Effective mass along ∇x from the ground state's density, in a centred rectangular lattice with plane group cm

In the infinite continuum, H = −∇² + (∇²√ρ)/√ρ has ground state √ρ, where

ρ = 1 − 0.5 C₁ − 0.35 C₂
C₁ = cos x sin y
C₂ = sin 2y

The coordinates are the phases of the reciprocal basis vectors, in which ∇² = ∂x² + 0.5∂y². For small k along ∇x the lowest band is φ|k|². Bound φ = m/m*, which is also a mean-field condensate's superfluid fraction at this density.

Bounds are rounded outwards (lower ones down, upper ones up). Percentages come from the printed numbers.

For periodic u, the state √ρ exp(iκ(x + u)) has energy κ²J, where J = ⟨ρ|∇(x + u)|²⟩ is a mean over the cell. The best u is exact to order κ², so φ = min J. Subdividing the cell proves 0.26 ≤ ρ ≤ 1.74, so φ ≥ 0.26. By Cauchy–Schwarz, any conserved current also gives a lower bound. A uniform one gives φ ≥ 1/⟨1/ρ⟩ ≥ 0.84, and straight streamlines (Leggett) the mean of each line's harmonic mean, φ ≥ 0.92. At fixed x, ρ averages to 1, so no u(x) improves on φ ≤ 1.

Any u has a residual r = ∇·ρ∇(x + u), and correcting it would lower J by exactly ⟨r (−∇·ρ∇)⁻¹ r⟩. Replacing ρ there by its extremes puts the minimum between J − R/0.26 and J − R/1.74, where R = ⟨r (−∇²)⁻¹ r⟩. These five waves are needed, with −∇²f = tf:

wave | t | mean square
f₁ = sin x sin y | 1.5 | 1/4
f₂ = sin x cos y | 1.5 | 1/4
f₃ = sin 2x | 4 | 1/2
f₄ = sin x cos 3y | 5.5 | 1/4
f₅ = sin 2x cos 2y | 6 | 1/4

∇x·∇C₁ = −f₁ and ∇x·∇C₂ = 0. So u = 0 has r = 0.5 f₁ and R = 0.5²×(1/4)/1.5 ≈ 0.04167, giving 0.839 ≤ φ ≤ 0.977, which gains nothing from below. Next vary u in f₁.

−∇·(C₁∇f₁) = (1/2) f₃ − (3/4) f₅
−∇·(C₂∇f₁) = (1/4) f₂ − (5/4) f₄

With coefficient c₁, J = 1 − 0.25 c₁ + 0.375 c₁². Near its minimum, u = 0.33 f₁ has J ≈ 0.95834 and
r = 0.005 f₁ + 0.028875 f₂ + 0.0825 f₃ − 0.144375 f₄ − 0.12375 f₅.
Then R ≈ 0.00258 (its largest parts being 37% from f₄, 33% from f₃ and 25% from f₅), so 0.9484 ≤ φ ≤ 0.9569. The best u has the symmetry of ∇x·∇ρ, and all such waves up to a cutoff give:

symmetrized waves in u | J ≤ | φ ≥ | φ ≤ | width/(1 − φ) | time
2 with t ≤ 1.5 | 0.9582 | 0.9485 | 0.9568 | 18% | 0.9 ms
5 with t ≤ 5.5 | 0.9563 | 0.9527 | 0.9558 | 6.9% | 1 ms
11 with t ≤ 12 | 0.95521 | 0.95488 | 0.95516 | 0.62% | 0.8 ms
28 with t ≤ 25.5 | 0.9550951 | 0.9550873 | 0.9550939 | 0.015% | 1 ms
63 with t ≤ 61.5 | 0.95509214 | 0.95509202 | 0.95509212 | 0.00022% | 1 ms

So 1.04701942 ≤ m*/m ≤ 1.04701954. Second order in ρ − 1 gives 1 − 0.04167, which is provably too high, by about 7.2% of 1 − φ. Along ∇y, φ lies in [0.9096, 0.9097], so that direction is heavier.

Changing the modulation gives:

ρ | second order | certified φ
1 − 0.25 C₁ − 0.175 C₂ | 0.9896 | [0.9894, 0.9895]
1 − 0.35 C₂ | 1 | 1
1 − 0.5 C₁ | 0.9583 | [0.9566, 0.9567]